Order of two Bloch levels at k = (1/2, 1/2, 0) in a body-centred orthorhombic lattice with space group Iba2

A particle in the infinite continuum has H = −∇² + V, with

V = −0.8 C₁ − 0.6 C₂ + 0.4 C₃
C₁ = cos x cos y
C₂ = sin 2x sin y cos z
C₃ = sin 2z

The coordinates are the phases bᵢ·r of the conventional cell's reciprocal basis, so ∇² = ∂x² + 1.5∂y² + 2∂z², with energies in units of ħ²b₁²/2m. Reciprocal vectors G = (h, j, l) have integer entries with h + j + l even, and |G|² = h² + 1.5j² + 2l².

At Bloch vector k = (1/2, 1/2, 0), sector A is even under (x, y, z) → (−x, −y, z). Sector B is odd under (−x, −y, z). Bound their lowest levels, E_A and E_B, and Δ = E_B − E_A.

Bounds and percentage ranges are rounded outwards (lower limits down, upper ones up). Percentages, and bounds on Δ for this V, come from the printed numbers.

Term by term V ≥ −(0.8×1 + 0.6×1 + 0.4×1) = −1.8, and subdividing the cell proves V ≥ v = −1.21.

Sector A has symmetrized waves of kinetic energy 0.625, 2.625, 2.625, …, of which 16 are needed.

function | kinetic energy t | mean square
f₁ = cos(x/2 + y/2) | 0.625 | 1/2
f₂ = cos(3x/2 − y/2) | 2.625 | 1/2
f₃ = cos(x/2 − y/2) cos z | 2.625 | 1/4
f₄ = cos(x/2 − 3y/2) | 3.625 | 1/2
f₅ = cos(3x/2 + y/2) cos z | 4.625 | 1/4
f₆ = cos(3x/2 + 3y/2) | 5.625 | 1/2
f₇ = cos(x/2 + 3y/2) cos z | 5.625 | 1/4
f₈ = cos(5x/2 + y/2) | 6.625 | 1/2
f₉ = cos(3x/2 − 3y/2) cos z | 7.625 | 1/4
f₁₀ = cos(5x/2 − y/2) cos z | 8.625 | 1/4
f₁₁ = cos(x/2 + y/2) sin 2z | 8.625 | 1/4
f₁₂ = cos(5x/2 − 3y/2) | 9.625 | 1/2
f₁₃ = cos(3x/2 − y/2) sin 2z | 10.625 | 1/4
f₁₄ = cos(5x/2 + 3y/2) cos z | 11.625 | 1/4
f₁₅ = cos(7x/2 + y/2) cos z | 14.625 | 1/4
f₁₆ = cos(7x/2 − 3y/2) cos z | 17.625 | 1/4

C₁f₁ = (1/4) f₁ + (1/4) f₂ + (1/4) f₄ + (1/4) f₆
C₂f₁ = −(1/4) f₅ + (1/4) f₉ + (1/4) f₁₀ − (1/4) f₁₄
C₃f₁ = f₁₁
Vf₁ = −0.2 f₁ − 0.2 f₂ − 0.2 f₄ + 0.15 f₅ − 0.2 f₆ − 0.15 f₉ − 0.15 f₁₀ + 0.4 f₁₁ + 0.15 f₁₄
C₁f₂ = (1/4) f₁ + (1/4) f₄ + (1/4) f₈ + (1/4) f₁₂
C₂f₂ = (1/4) f₃ − (1/4) f₇ − (1/4) f₁₅ + (1/4) f₁₆
C₃f₂ = f₁₃
Vf₂ = −0.2 f₁ − 0.15 f₃ − 0.2 f₄ + 0.15 f₇ − 0.2 f₈ − 0.2 f₁₂ + 0.4 f₁₃ + 0.15 f₁₅ − 0.15 f₁₆

So f₁ has energy θ = 0.625 − 0.2 = 0.425, and squared couplings (after normalization) w₂ = 0.2² = 0.04, w₄ = 0.2² = 0.04, w₅ = 0.15²/2 = 0.01125, w₆ = 0.2² = 0.04, w₉ = 0.15²/2 = 0.01125, w₁₀ = 0.15²/2 = 0.01125, w₁₁ = 0.4²/2 = 0.08 and w₁₄ = 0.15²/2 = 0.01125. Orthogonal to f₁ and f₂, H ≥ t + v ≥ 2.625 − 1.21 = 1.415. So E = 0.3544 is a lower bound if the Schur complement of H − E on f₁ and f₂ is nonnegative. Each other function lowers that by at most the product of its couplings over t + v − E, which leaves 1/2 × [[a, b], [b, c]], with
a = 0.0706 − 0.04/2.0606 − 0.01125/3.0606 − 0.04/4.0606 − 0.01125/6.0606 − 0.09125/7.0606 − 0.01125/10.0606 ≥ 0.02176
c = 2.2706 − 0.01125/1.0606 − 0.04/2.0606 − 0.01125/4.0606 − 0.04/5.0606 − 0.04/8.0606 − 0.08/9.0606 − 0.01125/13.0606 − 0.01125/16.0606 ≥ 2.21455
|b| = |−0.2 − 0.04/2.0606| ≤ 0.21942
As a > 0 and ac ≥ b², E_A ≥ 0.3544. From above, f₁ + u f₂ has energy (0.425 − 0.4 u + 2.625 u²)/(1 + u²), and u = 0.09 gives E_A ≤ 0.4070.

Sector B starts at t = 0.625, 2.625, 2.625, …, of which 16 are needed.

function | t | mean square
g₁ = sin(x/2 + y/2) | 0.625 | 1/2
g₂ = sin(3x/2 − y/2) | 2.625 | 1/2
g₃ = sin(x/2 − y/2) cos z | 2.625 | 1/4
g₄ = sin(x/2 − 3y/2) | 3.625 | 1/2
g₅ = sin(3x/2 + y/2) cos z | 4.625 | 1/4
g₆ = sin(3x/2 + 3y/2) | 5.625 | 1/2
g₇ = sin(x/2 + 3y/2) cos z | 5.625 | 1/4
g₈ = sin(5x/2 + y/2) | 6.625 | 1/2
g₉ = sin(3x/2 − 3y/2) cos z | 7.625 | 1/4
g₁₀ = sin(5x/2 − y/2) cos z | 8.625 | 1/4
g₁₁ = sin(x/2 + y/2) sin 2z | 8.625 | 1/4
g₁₂ = sin(5x/2 − 3y/2) | 9.625 | 1/2
g₁₃ = sin(3x/2 − y/2) sin 2z | 10.625 | 1/4
g₁₄ = sin(5x/2 + 3y/2) cos z | 11.625 | 1/4
g₁₅ = sin(7x/2 + y/2) cos z | 14.625 | 1/4
g₁₆ = sin(7x/2 − 3y/2) cos z | 17.625 | 1/4

C₁g₁ = −(1/4) g₁ + (1/4) g₂ − (1/4) g₄ + (1/4) g₆
C₂g₁ = (1/4) g₅ − (1/4) g₉ + (1/4) g₁₀ − (1/4) g₁₄
C₃g₁ = g₁₁
Vg₁ = 0.2 g₁ − 0.2 g₂ + 0.2 g₄ − 0.15 g₅ − 0.2 g₆ + 0.15 g₉ − 0.15 g₁₀ + 0.4 g₁₁ + 0.15 g₁₄
C₁g₂ = (1/4) g₁ + (1/4) g₄ + (1/4) g₈ + (1/4) g₁₂
C₂g₂ = −(1/4) g₃ + (1/4) g₇ − (1/4) g₁₅ + (1/4) g₁₆
C₃g₂ = g₁₃
Vg₂ = −0.2 g₁ + 0.15 g₃ − 0.2 g₄ − 0.15 g₇ − 0.2 g₈ − 0.2 g₁₂ + 0.4 g₁₃ + 0.15 g₁₅ − 0.15 g₁₆

Here θ = 0.625 + 0.2 = 0.825, and w₂ = 0.2² = 0.04, w₄ = 0.2² = 0.04, w₅ = 0.15²/2 = 0.01125, w₆ = 0.2² = 0.04, w₉ = 0.15²/2 = 0.01125, w₁₀ = 0.15²/2 = 0.01125, w₁₁ = 0.4²/2 = 0.08 and w₁₄ = 0.15²/2 = 0.01125. Keeping g₁ and g₂, with E = 0.751 below 2.625 − 1.21:
a = 0.074 − 0.04/1.664 − 0.01125/2.664 − 0.04/3.664 − 0.01125/5.664 − 0.09125/6.664 − 0.01125/9.664 ≥ 0.0179
c = 1.874 − 0.01125/0.664 − 0.04/1.664 − 0.01125/3.664 − 0.04/4.664 − 0.04/7.664 − 0.08/8.664 − 0.01125/12.664 − 0.01125/15.664 ≥ 1.8053
|b| = |−0.2 + 0.04/1.664| ≤ 0.176
As a > 0 and ac ≥ b², E_B ≥ 0.751. From above, g₁ + u g₂ has energy (0.825 − 0.4 u + 2.625 u²)/(1 + u²), and u = 0.11 gives E_B ≤ 0.804.

So far 0.344 ≤ Δ ≤ 0.4496, which already puts A lower. Now let P project on a sector's n functions of least kinetic energy, listed above or not. Ritz's upper bound ignores the rest. Schur's lower bound keeps the couplings to them, but lowers V to −1.21 among them. Aronszajn's lowers W = V + 1.21 ≥ 0 to WP(PWP)⁻¹PW, and also bounds the second level, which Temple's inequality needs.

sector | n | Ritz (upper) | Schur | Aronszajn | Temple | (upper − best lower)/splitting | time
A | 1 | 0.425 | 0.339 | 0.345 | 0.177 | 20% | 4 ms
A | 4 | 0.407 | 0.354 | 0.357 | 0.285 | 13% | 4 ms
A | 10 | 0.383 | 0.366 | 0.366 | 0.318 | 4.3% | 5 ms
A | 28 | 0.368556 | 0.368486 | 0.368487 | 0.367989 | 0.017% | 8 ms
A | 63 | 0.3684987 | 0.3684916 | 0.3684917 | 0.3684021 | 0.0018% | 15 ms
B | 1 | 0.83 | 0.71 | 0.72 | 0.40 | 28% | 4 ms
B | 4 | 0.803 | 0.751 | 0.754 | 0.672 | 12% | 4 ms
B | 10 | 0.781 | 0.763 | 0.763 | 0.711 | 4.5% | 5 ms
B | 28 | 0.765995 | 0.765916 | 0.765917 | 0.765339 | 0.020% | 8 ms
B | 63 | 0.7659300 | 0.7659221 | 0.7659221 | 0.7658193 | 0.0020% | 15 ms

Hence 0.3974234 ≤ Δ ≤ 0.3974383, and A is lower. Among all the levels at this k (uncertified), E_A is band 1 and E_B is band 2.

First-order perturbation theory gives Δ = 0.4. Second order gives 0.425 − 0.04/2 − 0.04/3 − 0.01125/4 − 0.04/5 − 0.01125/7 − 0.09125/8 − 0.01125/11 ≈ 0.36682 for A, which is provably too low, by about 0.42% of |Δ|. For B it gives 0.825 − 0.04/2 − 0.04/3 − 0.01125/4 − 0.04/5 − 0.01125/7 − 0.09125/8 − 0.01125/11 ≈ 0.76682, which is provably too high, by 0.22% to 0.23% of |Δ|.

With λV in place of V, second order predicts Δ ≈ 0.4 λ.

λ | predicted | certified Δ
−1 | −0.400 | [−0.398, −0.397]
0.25 | 0.100 | [0.0999, 0.1000]
0.5 | 0.200 | [0.199, 0.200]
1 | 0.400 | [0.397, 0.398]
2 | 0.800 | [0.780, 0.781]
4 | 1.60 | [1.45, 1.46]